The C2–C3 spin correlation in NH₂CHCHBH₂ from energy bounds alone

C₂H₆BN is the planar all-trans zigzag NH₂–CH–CH–BH₂, numbered 1 to 4 in that order. Its chain bonds lie in the yz plane at ±30° to +y, with the even atoms towards +z, and all its angles are 120°. It has N1–C2 = 1.36, C2–C3 = 1.38, C3–B4 = 1.51, N–H = 1.01, C–H = 1.09 and B–H = 1.19 Å. Ĥ is the Coulomb Hamiltonian of 4 π electrons (26 more are frozen) in 4 orbitals: π₁² π₂² of Hartree–Fock (RHF) in cc-pVDZ, and the 2 virtual π combinations closest to the STO-3G space. Its rounded integrals define a finite-basis problem, not the continuum one. Energies are in mEh, with totals counted from E(RHF) = −158.346 Eh. The Fock levels are π₁ −514 (65% on N1), π₂ −314 (52% on C3), π₃ 202 (49% on B4) and π₄ 393. Percentages are uncertified weights of orbitals on atoms and, below, of vectors in excitations i → a of the RHF determinant (only the largest are listed).

ψ is the lowest of 20 ¹A′ states (in Cs), and A is the C2–C3 spin correlation, the scalar product of the π spins on the two atoms. Operators are projected on these states. Atomic orbitals are the valence STO-3G functions, projected on the active orbitals and Löwdin-orthogonalized. Enclose ⟨A⟩ in ψ from the concavity of the lowest energy of Ĥ + λA, using a sharp floor under the second level and these trial states, found anew at each λ in fixed orbitals: Ritz vectors in the Hartree–Fock determinant's Krylov spaces. Bounds are rounded outwards. Widths are taken from the printed bounds; other table entries, intermediate steps and diagnostics use unrounded values.

As exceptions, the worked example's bounds on ⟨A⟩, its δ, each λ* and ratios quoted in the text come from the printed numbers. The Ritz bound U is rounded up, and Temple's L down.

The RHF value is −0.227. A's spectrum lies between A₋ = −0.75 and A₊ = 0.25. With ψ as a trial state, the lowest ¹A′ level of Ĥ + λ(A + 0.23) obeys E₀(λ) ≤ E₀(0) + λ(⟨A⟩ + 0.23). So ⟨A⟩ is enclosed by a Ritz bound U ≥ E₀(0) and Temple's L = E − σ²/(β − E) ≤ E₀(±λ), where E and σ are a trial state's mean energy and spread. β is the second level (at λ = 0, 90% π₂ → π₃) rounded down, and is proved by an untimed Cholesky factorization after lifting the lowest state. λ is in mEh.

Krylov 4 (4 functions) has U = −19.288. At λ = 20, L = −20.8156 − 10.523²/(261 + 20.8156) ≈ −21.209, so ⟨A⟩ ≥ −0.23 + (−21.209 + 19.288)/20 ≈ −0.327. At λ = −20, L = −17.9926 − 7.4377²/(262 + 17.9926) ≈ −18.191, so ⟨A⟩ ≤ −0.23 + (−19.288 + 18.191)/20 ≈ −0.284.
λ | E | σ | β | L | ⟨A⟩
−100 | −15.035 | 9.75 | 263 | −15.377 | ≤ −0.269
−50 | −16.467 | 6.98 | 262 | −16.642 | ≤ −0.282
−20 | −17.993 | 7.44 | 262 | −18.191 | ≤ −0.284
−10 | −18.612 | 8.00 | 262 | −18.841 | ≤ −0.274
−5 | −18.944 | 8.35 | 262 | −19.192 | ≤ −0.249
0 | −19.289 | 8.73 | 261 | −19.562 | –
5 | −19.649 | 9.15 | 261 | −19.947 | ≥ −0.362
10 | −20.023 | 9.58 | 261 | −20.350 | ≥ −0.337
20 | −20.816 | 10.5 | 261 | −21.209 | ≥ −0.327
50 | −23.551 | 13.6 | 260 | −24.199 | ≥ −0.329
100 | −29.323 | 18.2 | 258 | −30.481 | ≥ −0.342

Summed over excited states, the uncertified curvature −E₀″(0) is χ = 2×0.232²/281 (90% π₂ → π₃) + 2×0.107²/632 (54% π₂² → π₃²) + 2×0.190²/841 (39% π₂² → π₃ π₄) + 2×0.138²/1043 (28% π₁ π₂ → π₄²) + … ≈ 0.000611. If the uncertainty δ = U − L(0) = 0.274 and χ stayed constant, ±λ would give a width of 2δ/λ + χλ, which is least, 0.037, at λ* = √(0.548/0.000611) ≈ 30. Of the actual 0.043, rounding aside, about 49% comes from the errors of L, 30% from curvature and the rest from the error of U. Upper bounds E cannot replace L: doing so at λ = ±2 would claim [−0.3011, −0.2999], and miss the true −0.3024.

For each trial space, trying round λ in a range set by λ*, the excitation gap and A's spread, and with the width in units of 0.0751, the distance from RHF's −0.2273 to the uncertified true −0.3024:
trial | dimension | ms each | δ | λ* | best λ tried | lower | upper | width
RHF | 1 | <0.1 | 67 | 470 | 200, −500 | A₋ | −0.06 | 9.2
Krylov 2 | 2 | 0.3 | 4.1 | 120 | ±100 | −0.39 | −0.23 | 2.1
Krylov 4 | 4 | 0.6 | 0.27 | 30 | ±20 | −0.327 | −0.284 | 0.57
Krylov 6 | 6 | 1 | 0.019 | 7.9 | ±10 | −0.3077 | −0.2977 | 0.13
Krylov 8 | 8 | 1 | 0.0023 | 2.7 | ±2 | −0.3043 | −0.3006 | 0.049

From Krylov 4 to Krylov 8, δ shrinks 120-fold and the width 12-fold. The RHF value, −0.22735, is first excluded by Krylov 2, and Krylov 8 proves that correlation in this space lowers ⟨A⟩ by 0.0732 to 0.0770. ⟨A⟩ is negative, as RHF is the first to prove. Since separable states of two orbitals cannot go below −1/4, these two are entangled.

Varying N1–C2, with new orbitals but λ kept near its best value above, Krylov 8 gives:
N1–C2 | RHF value | β − U | δ | λ | lower | upper
1.20 Å | −0.182 | 286 | 0.00023 | ±1 | −0.22626 | −0.22525
1.36 Å | −0.227 | 280 | 0.0023 | ±2 | −0.3043 | −0.3006
1.50 Å | −0.258 | 285 | 0.0026 | ±2 | −0.3564 | −0.3525
1.60 Å | −0.274 | 292 | 0.0023 | ±2 | −0.3836 | −0.3800

So ⟨A⟩ falls at each step from 1.20 Å to 1.60 Å.